Bounds from concavity in the Kondo–Hubbard model on a chain with four-rings and three sites per cell at n = 1

Spin-½ electrons move on an infinite one-dimensional lattice with sites A, B and C in each cell. Each site i also has a localized spin ½, labelled i′. Each cell's bonds, with the far end's cell offset in brackets, are of three types:
  α: A–B, A–B(1)
  β: A–C
  γ: A–C(1), C–A(1)
Coordination numbers are 5 for A, 2 for B, and 3 for C.

  H = −Σ_bonds t T_ij + Σ_sites [(U/2) q_i² + J_K S_i·S_i′],

with T_ij = Σ_σ (c†_iσ c_jσ + h.c.), q_i = n_i − 1 and S_i the spin at i. Here t = 1, U = 16 and J_K = −2. There is n = 1 electron per site, and e is the ground-state energy per site. What do energy bounds at other values of U prove about w = ⟨∂H/∂U⟩ per site, in any ground state at U = 16?

Bounds on e and w are rounded outwards (lower ones down, upper ones up). Gaps come from the printed numbers.

Here w = (1/6)⟨q_i² on A⟩ + (1/6)⟨q_i² on B⟩ + (1/6)⟨q_i² on C⟩, averaged over equivalent terms. The ground state at U = 16 is a trial state at any other U, so e(U) ≤ e(16) + (U − 16)w. A lower bound at a larger U therefore limits w from below, and one at a smaller U from above.

Lower bounds come from Anderson's argument. In a symmetry-averaged state equivalent terms have equal means, so one cell of H has the same mean as any cluster operator h with the same total coefficient for each type of term. That mean is at least the lowest level of h over all particle numbers, or the sum of these if several clusters share h. The coefficients are optimized on the sites A0 C0 A1 (I) and A0 A1 B1 (II), and then on A0 A1 B1 C1 A2, there with T_ij and S_i·S_j allowed on further pairs, in 7 s a point. Sites are named by position, so B1 is site B of cell 1. Upper bounds are from matrix-product states of bond dimension up to 56. The gap between the two is given relative to the energy that the upper bound gains over uncorrelated sites, filled at random so as to minimize just the on-site terms.

At U = 16, with sites numbered from 1 as listed, the coefficients on three sites round to
  h on I = −T_12 − 2 T_23 − 0.36 S_1·S_1′ − 0.92 S_3·S_3′ − 2 S_2·S_2′ − 0.19 q_1² + 7.07 q_3² + 8 q_2².
  h on II = −2(T_13 + T_23)/2 − 0.72(S_1·S_1′ + S_2·S_2′)/2 − 2 S_3·S_3′ + 1.12(q_1² + q_2²)/2 + 8 q_3².
With 0, 1, 2, … electrons the lowest levels are about 14.88, 4.83, −1.814, −1.809, −1.814, 4.83, 14.88 on I; 9.12, 0.37, −0.69, −1.273, −0.69, 0.37, 9.12 on II. The proved minima give e ≥ [−1.8138 − 1.2733]/3 ≥ −1.030. A separate certificate, not shown, has less rounded coefficients, and its own minima over all particle numbers give −1.028.

At U = 32, the coefficients on three sites round to
  h on I = −T_12 − 2 T_23 − 0.4 S_1·S_1′ − 0.82 S_3·S_3′ − 2 S_2·S_2′ − 0.15 q_1² + 14.38 q_3² + 16 q_2².
  h on II = −2(T_13 + T_23)/2 − 0.78(S_1·S_1′ + S_2·S_2′)/2 − 2 S_3·S_3′ + 1.77(q_1² + q_2²)/2 + 16 q_3².
The levels are about 30.23, 12.43, −1.313, −1.311, −1.313, 12.43, 30.23 on I; 17.77, 1.14, −0.06, −1.000, −0.06, 1.14, 17.77 on II. The proved minima give e ≥ [−1.3128 − 1.0002]/3 = −0.771.

The table's other lower bounds, including all those on 5 sites, come from separate certificates that are not shown. Unless stated otherwise, what follows uses the better lower bound in each row.
U | lower bound, 3 sites | lower bound, 5 sites | upper bound | uncorrelated sites | gap
0 | −2.560 | −1.930 | – | – | –
4 | −1.844 | −1.371 | – | – | –
8 | −1.425 | −1.082 | −0.874 | −0.500 | 56%
12 | −1.179 | −0.925 | – | – | –
16 | −1.028 | −0.831 | −0.709 | −0.500 | 58%
24 | −0.860 | −0.728 | – | – | –
32 | −0.771 | −0.673 | −0.609 | −0.500 | 59%
48 | −0.680 | −0.616 | – | – | –
64 | −0.635 | −0.588 | – | – | –

The chords from U = 16 are:
  to 0: w ≤ (−0.709 + 1.930)/16 ≤ 0.077
  to 4: w ≤ (−0.709 + 1.371)/12 ≤ 0.056
  to 8: w ≤ (−0.709 + 1.082)/8 ≤ 0.047
  to 12: w ≤ (−0.709 + 0.925)/4 ≤ 0.054
  to 24: w ≥ (−0.728 + 0.709)/8 ≥ −0.003
  to 32: w ≥ (−0.673 + 0.709)/16 ≥ 0.002
  to 48: w ≥ (−0.616 + 0.709)/32 ≥ 0.002
  to 64: w ≥ (−0.588 + 0.709)/48 ≥ 0.002
So 0.002 ≤ w ≤ 0.047, from U = 48 and 8. The trial state has 0.012 (uncertified). With three sites the range is 0.001 to 0.090. The short chord to 24 is not the best, and over so small a step the gap 0.122 amounts to 0.015 in w.

At U = 8 the best chords go to 24 and 4: w ≥ (−0.728 + 0.874)/16 ≥ 0.009 and w ≤ (−0.874 + 1.371)/4 ≤ 0.125, against 0.035 in the trial state.
At U = 32 the best chords go to 64 and 16: w ≥ (−0.588 + 0.609)/32 ≥ 0.000 and w ≤ (−0.609 + 0.831)/16 ≤ 0.014, against 0.003 in the trial state.
These two ranges overlap, so they do not prove that w changes at all. Concavity also fills in the table: e(20) is at least the average of −0.831 and −0.728, so at least −0.780, and at most −0.709 + 4 × (0.047) ≤ −0.521.